Weighted clusters for the SU(3) Heisenberg model on the star lattice, J = (1, 1)

SU(3) spins, each with three colours, sit on the infinite star lattice (3.12²). Its 2D cell has six sites (A1 to A6), and A6(0,−1) is A6 shifted by (0,−1) cells. Each cell's nine bonds form two symmetry classes:
class 1, J₁ = 1: A1–A2, A1–A3, A2–A3, A4–A5, A4–A6, A5–A6 (making triangles)
class 2, J₂ = 1: A1–A6(0,−1), A2–A4, A3–A5(−1,0) (making dimers)
H = Σ J Pᵢⱼ counts each bond once. Pᵢⱼ swaps two sites' colours. Bound the ground-state energy per site, e.

Bounds are rounded outwards (lower ones down, upper ones up), and a tiny safety margin can shift even round values. Gaps and percentages come from the printed numbers.

Let p₁, p₂ be the means of ⟨P⟩ over each class. Then e = p₁ + 0.5 p₂. The contents of Young diagrams with at most three rows show 2p₁ + p₂ ≥ −2 on a three-arm star (A1, A2, A3, A6(0,−1)). Multiplying by 0.5 gives e ≥ −1.0000.

Any state bounds e from above. These repeat a unit along the given cell vectors, perhaps with commuting or disjoint gates on top, so that interval arithmetic can evaluate them on the infinite lattice.
optimized unit | repeated by | e ≤
six unentangled spins | (1,0) (0,1) | 10⁻⁶
two 9-site clusters | (1,1) (1,−2) | −0.8695
two 9-site clusters joined by five 3-site gates | (1,0) (1,−3) | −0.9026

For Anderson's cluster bound, spread one cell's total couplings, 6 for p₁ and 3 for p₂, over the matching terms in a cluster, to make an operator W. Averaged over its symmetry copies, ⟨W⟩ = 6e in the ground state, so e ≥ λ/6 for its lowest eigenvalue λ. The weights can be tuned, and other terms added with weights that cancel over equivalent places, since neither changes that average. These are five of 28 clusters tried with tuned weights, each the best trade-off of bound and simplicity in its size range, except III, picked as a weaker contrast:
I, A1 with two of its three neighbours and two further sites: A1, A2, A3, A4, A5(−1,0)
II, a class-1 triangle with its three neighbours: A1, A2, A3, A4, A5(−1,0), A6(0,−1)
III, a class-2 bond with its four neighbours: A1, A6(0,−1), A2, A3, A4(0,−1), A5(0,−1)
IV, A1 with its three neighbours and four further sites: A1, A6(0,−1), A2, A3, A4(0,−1), A5(0,−1), A4, A5(−1,0)
V, a class-2 bond with its four neighbours and four further sites: A1, A6(0,−1), A2, A3, A4(0,−1), A5(0,−1), A4, A2(0,−1), A5(−1,0), A3(1,−1)

The table has certified lower bounds on e, with the number of free weights in brackets. The gap is from a row's best bound to the best trial state's energy, relative to 1.4026, that state's depth below the infinite-temperature energy 0.5.
cluster | sites | bonds by class | equal weights | tuned weights | added pair terms | added three-site terms | gap | seconds
I | 5 | 3+2 | −1.0001 | −0.9583 (1) | −0.9554 (2) | −0.9541 (3) | 3.7% | 0.2
II | 6 | 3+3 | −0.9343 | none free | none free | none free | 2.3% | <0.1
III | 6 | 6+1 | −1.0774 | −0.9847 (1) | none free | none free | 5.9% | 0.2
IV | 8 | 6+3 | −1.0135 | −0.9295 (4) | −0.9248 (8) | −0.9226 (20) | 1.4% | 0.7
V | 10 | 6+5 | −0.9478 | −0.9267 (2) | −0.9206 (5) | not run | 1.3% | 0.9
On V, tuned weights close 47% of the gap from −0.9478 and added pair terms 13%. The 5 sites of I beat the 6 of III by 0.0306.

Number the sites of IV from 1 to 8. Each row's terms share its weight evenly.
for | terms | equal weight | mean in a ground state of that W | tuned weight
p₁ | 1–3, 1–4 | 2 | −0.802 | 3.1
p₁ | 2–5, 2–6 | 2 | −0.947 | 0.3
p₁ | 3–4 | 1 | −0.381 | 2.6
p₁ | 5–6 | 1 | −1.000 | 0
p₂ | 1–2 | 1 | −0.034 | 0.9
p₂ | 3–7, 4–8 | 2 | −0.584 | 2.1
Equal weights let p₁ be −1.000 on 5–6 but −0.381 on the equivalent 3–4. Tuning gives these two terms the weights 0 and 2.6, and both means become −0.886 in a mixture of the tuned W's lowest states. For the Young diagrams [3,3,2], [4,2,2], [4,3,1], [5,2,1], [6,1,1], W's lowest levels are −5.5790, −5.5699, −5.4294, −5.4233, −4.7567, and no other sector goes below the least of them. With these rounded weights, interval Cholesky factorization proves W ≥ −5.5790, so e ≥ −0.9299. The table's −0.9295 comes from a separate certificate, with the weights tuned to seven decimals.

That optimum still tells apart operators that the lattice makes equivalent. Added terms equalize the set below, the best of up to four tried, using one of the four further free weights.
added terms | mean beforehand | weight
P on 2–7, 2–8 | 0.212 | 0.063
P on 7–8 | −0.516 | −0.063
The six earlier weights are now 3.657, 0.637, 1.762, −0.056, 1.145, 1.855. With this rounding, W ≥ −5.5506, so e ≥ −0.9251, a gain of 0.0048. The table's −0.9248 comes from a separate certificate, with all eight free weights tuned to seven decimals.

The best lower bound is the table's entry for V with added pair terms, whose certificate isn't printed. So −0.9206 ≤ e ≤ −0.9026, which is 0.9026 to 0.9206 below the unentangled state's 0.
uncertified mean | optimum of cluster V | best trial state | difference × coefficient in e
p₁ | −0.8959 | −0.9289 | −0.0330
p₂ | −0.0492 | 0.0526 | 0.0509
The last column adds up to 0.0179, which differs from cluster V's gap of 0.0180 owing to rounding.

Retuning cluster IV, without added terms, at other values of J₂ gives these bounds, beside its uncertified means:
J₂ | e ≥ | p₁ | p₂
0.25 | −0.9638 | −0.99 | 0.24
0.5 | −0.9391 | −0.98 | 0.15
0.75 | −0.9270 | −0.94 | 0.04
1.25 | −0.9493 | −0.80 | −0.23
1.5 | −0.9881 | −0.70 | −0.39
2 | −1.1169 | −0.50 | −0.62
Used as a trial state at another J₂, the original ground state has energy e + (0.5 p₂)(J₂ − 1), which can't be below that row's bound. Since e ≤ −0.9026, J₂ = 1.5 gives p₂ ≥ (−0.9881 + 0.9026)/0.25 ≥ −0.342 and J₂ = 0.5 gives p₂ ≤ (−0.9391 + 0.9026)/(−0.25) ≤ 0.146.